Lower bounds from smaller clusters, for charges (+2, −1, −1, −1) of masses (2, 1, 1, 1)

Four point charges move in continuous three-dimensional space, with H = Σ pᵢ²/2mᵢ + Σᵢ<ⱼ qᵢqⱼ/rᵢⱼ and ħ = 1. Particles 1 to 4 have charges +2, −1, −1, −1 and masses 2, 1, 1, 1. E is the bottom of the spectrum, at zero total momentum. No exclusion principle is imposed, as if identical particles were bosons or all had different internal states. Labels such as 12 name groups of particles. Bound E by splitting H.

Bounds are rounded outwards (lower ones down, upper ones up). Gaps, and percentages of them, come from the printed numbers.

If H is split into pieces, E is at least the sum of their ground energies. An attraction −g/r with kinetic energy νk²/2, where the momentum k is conjugate to the separation, has the ground energy −g²/(2ν). An isolated pair has ν = 1/mᵢ + 1/mⱼ:
attracting pairs | g | ν | energy alone
12, 13, 14 | 2 | 1.5 | −4/3

Drop the repulsions (23, 24, 34) and divide each particle's kinetic energy equally among its attractions. Rounded down, the pairs get ν₁₂ = ν₁₃ = ν₁₄ = 7/6, so E ≥ −½[3 × 4/(7/6)] ≥ −5.1429. Tuning the shares was found to gain under 1%.

At zero total momentum p₁ can be eliminated, and any combination Σcₙpₙ with cⱼ − cᵢ = 1 (and c₁ = 0) is conjugate to the separation of i and j. A semidefinite program picks
k₁₂ = p₂ + 0.16p₃ + 0.16p₄, ν₁₂ = 1.417
k₁₃ = 0.16p₂ + p₃ + 0.16p₄, ν₁₃ = 1.417
k₁₄ = 0.16p₂ + 0.16p₃ + p₄, ν₁₄ = 1.417
To three decimals, Σνk² is 1.49p₂² + 1.49p₃² + 1.49p₄² + 0.979p₂·p₃ + 0.979p₂·p₄ + 0.979p₃·p₄, and twice the kinetic energy is 1.5p₂² + 1.5p₃² + 1.5p₄² + p₂·p₃ + p₂·p₄ + p₃·p₄. Unrounded, the latter minus the former is positive semidefinite. So E ≥ −½[3 × 4/1.417] ≥ −4.2343.

A triple can also keep part of a repulsion. Each takes a positive part of the kinetic form, which fixes its three ν (rounded here, with their shares of the isolated values; the rest of each is spent in triples that lack that pair). Its energy is at least inf (hφ)/φ for its Hamiltonian h and any φ > 0 (Barta). Here log φ is a polynomial of 255 terms in compactified distances, and Bernstein expansions verify the infimum. With optimized shares:
123 (and likewise 124, 134): potential −1/r₁₂ − 1/r₁₃ + 1/r₂₃, with ν₁₂ = 0.7478 (50%), ν₁₃ = 0.7478 (50%), ν₂₃ = 0.6965 (35%). Its pair 12 alone would have −0.6686, and the triple is above −0.70586.
So E ≥ −3 × 0.70586 ≥ −2.1176.

From above, 200 correlated Gaussians give E ≤ −2.0200, in ball arithmetic. Relative to that energy:
pieces | E ≥ | gap | seconds
pairs, equal shares | −5.1429 | 155% | –
pairs, mixed momenta | −4.2343 | 110% | 0.02
triples | −2.1176 | 4.8% | 27
Thus −2.1176 ≤ E ≤ −2.0200, from the row for triples. Triples close 96% of the gap that pairs leave.

The rest is uncertified. The triples' own trial energies add up to −2.1033, so up to about 15% of their gap comes from bounding them, and the rest from the splitting. With the repulsions dropped, the best triples would give about −4.19. In the Gaussian state the repulsion is 1.46 (23, 24, 34), or 66% of the pairs' gap of 2.2143.

The relaxations' optimal ⟨1/r⟩, beside the Gaussian state's:
pairs | coupling | pairs' optimum | triples' optimum | Gaussians
12, 13, 14 | −2 | 1.41 | 0.91 | 0.917
23, 24, 34 | +1 | dropped | 0.42 | 0.488